The best shape of cluster for the ionic Hubbard model on the square lattice at n = 3/8

Spin-½ electrons move on an infinite two-dimensional lattice with sites A and B in each cell. Each cell's bonds, with the far end's cell offset in brackets, are A–B, B–A(1,0), B–A(0,1), B–A(1,1). Each site has four bonds.

  H = −Σ_bonds t T_ij + Σ_sites [U d_i + ε n_i],

with T_ij = Σ_σ (c†_iσ c_jσ + h.c.), n_i = n_i↑ + n_i↓ and d_i = n_i↑ n_i↓. Here t = 1 and U = 3; ε = 0.5 on A; ε = −0.5 on B. There are n = 3/8 electrons per site, or 3/4 per cell, and e is the ground-state energy per site.

Which of these clusters of five sites gives the highest lower bound on e? Sites are named by position, so B10 is site B of cell (1,0).
  (a) B00 A01 B01 A10 B10
  (b) A01 B01 A10 B10 A11
  (c) A01 B01 B10 A11 B11
  (d) A00 B00 A01 B01 A10
  (e) A00 B00 A01 A10 A11
  (f) B00 B01 B10 A11 B11
  (g) A00 B00 A01 B01 A11
  (h) B00 A01 B01 B10 A11

Bounds are rounded outwards (lower ones down, upper ones up). Gaps come from the printed numbers.

Averaging a ground state over the lattice's symmetries keeps its energy and gives equivalent terms equal means. So if a cluster operator h has the same total coefficient, for each type of term, as one cell of H − μ Σ n_i, then 2e − 0.75μ = ⟨h⟩, which is at least the lowest level λ of h over all sectors of particle number and Sᶻ. Each bound has its own best μ, and a cluster's means refer to a mixture of the lowest states of h with the right density. A cell has four bonds, so with the sites numbered as listed, equal weights are:
cluster | bonds | shape | weight of a bond | of a site (A, B)
(a) | 12 14 23 45 | path | 1 | 1/2, 1/3
(b) | 12 25 34 45 | path | 1 | 1/3, 1/2
(c) | 12 24 34 45 | tree | 1 | 1/2, 1/3
(d) | 12 23 25 34 | tree | 1 | 1/3, 1/2
(e) | 12 23 24 25 | star | 1 | 1/4, 1
(f) | 14 24 34 45 | star | 1 | 1, 1/4
(g) | 12 23 25 34 45 | 4-ring, one dangling site | 4/5 | 1/3, 1/2
(h) | 12 15 23 35 45 | 4-ring, one dangling site | 4/5 | 1/2, 1/3

Upper bounds come from trial states. Uncorrelated sites, filled at random so as to minimize just the on-site terms, have energy −0.1875. A Hartree–Fock state with no appreciable local spins and about equal densities on equivalent sites gives e ≤ −1.0083. Separate strips holding 7/8 of the bonds, in matrix-product states of bond dimension 50, give e ≤ −0.9477. A gap is the distance from a lower bound to −1.0083, relative to the energy −0.1875 + 1.0083 = 0.8208 gained over the uncorrelated sites.

Each bound is at its best μ. N lists the particle numbers in one optimal mixture, with uncertified probabilities.
cluster | equal weights | optimized weights | gap | N | seconds
(a) | −1.4969 | −1.4331 | 52% | 1 (0.08), 2 (0.92) | 0.1
(b) | −1.5057 | −1.4327 | 52% | 1 (0.17), 2 (0.83) | 0.1
(c) | −1.5989 | −1.4297 | 51% | 1 (0.08), 2 (0.92) | 0.1
(d) | −1.5912 | −1.4302 | 51% | 1 (0.17), 2 (0.83) | 0.1
(e) | −1.4281 | −1.4281 | 51% | 1 (0.26), 2 (0.74) | <0.1
(f) | −1.4286 | −1.4286 | 51% | 2 | <0.1
(g) | −1.4884 | −1.4294 | 51% | 1 (0.17), 2 (0.83) | 0.1
(h) | −1.4865 | −1.4293 | 51% | 1 (0.08), 2 (0.92) | 0.1

Cluster (e) is best either way. More bonds do not settle it: (g) has 5, against 4 in (e). Reweighting helps (c) most, by 0.1692.

The weights of (a), at μ = −3.55, round to
  h = −2.67(T_12 + T_14)/2 − 1.33(T_23 + T_45)/2 + 3(d_2 + d_4)/2 + 2.3 d_1 + 0.7(d_3 + d_5)/2 + 4.05(n_2 + n_4)/2 + 1.99 n_1 + 1.06(n_3 + n_5)/2.
With 0, 1, 2, … electrons the lowest levels are about 0.00, −0.203, −0.204, 0.16, 0.67, 1.77, 3.08, 5.79, 9.16, 14.33, 20.20. The proved minimum gives e ≥ [−0.2037 − 3.55 × 0.75]/2 = −1.4331.

For (e) the weights, at μ = −3.48, round to
  h = −4(T_12 + T_23 + T_24 + T_25)/4 + 3(d_1 + d_3 + d_4 + d_5)/4 + 3 d_2 + 3.98(n_1 + n_3 + n_4 + n_5)/4 + 2.98 n_2.
The levels are about 0.00, −0.245, −0.246, 0.85, 1.94, 3.17, 4.86, 6.56, 8.27, 13.14, 19.92. The proved minimum gives e ≥ [−0.2465 − 3.48 × 0.75]/2 ≥ −1.4283. A separate certificate, not shown, has less rounded coefficients, and its own minimum over all particle numbers gives −1.4281.

The gap 0.4198 of (e) splits among the terms of H by the difference of their uncertified means:
term | coefficient per site | mean in the bound | in the best trial state | part of the gap
T_ij | −2 | 0.7356 | 0.5443 | 0.3826
d_i on A | 1.5 | 0.0164 | 0.0256 | 0.0138
d_i on B | 1.5 | 0.0276 | 0.0462 | 0.0279
n_i on A | 0.25 | 0.3292 | 0.3201 | −0.0023
n_i on B | −0.25 | 0.4208 | 0.4299 | −0.0023
These approximate parts add up to 0.4197.

Two shapes can share H, each adding its own λ. Pairing (e) with (f) gives −1.4280, and pairing it with (a), (b), (c), (d), (g) or (h) gains nothing at this precision.

Result: −1.4280 ≤ e ≤ −1.0083, a gap of 51%. The lower bound comes from pairing (e) with (f), by a separate certificate that is not shown.

With U set to zero, the optimized bounds become (a) −1.5117, (b) −1.5117, (c) −1.5117, (d) −1.5117, (e) −1.5117, (f) −1.5116, (g) −1.5117 and (h) −1.5117, so now (f) is best.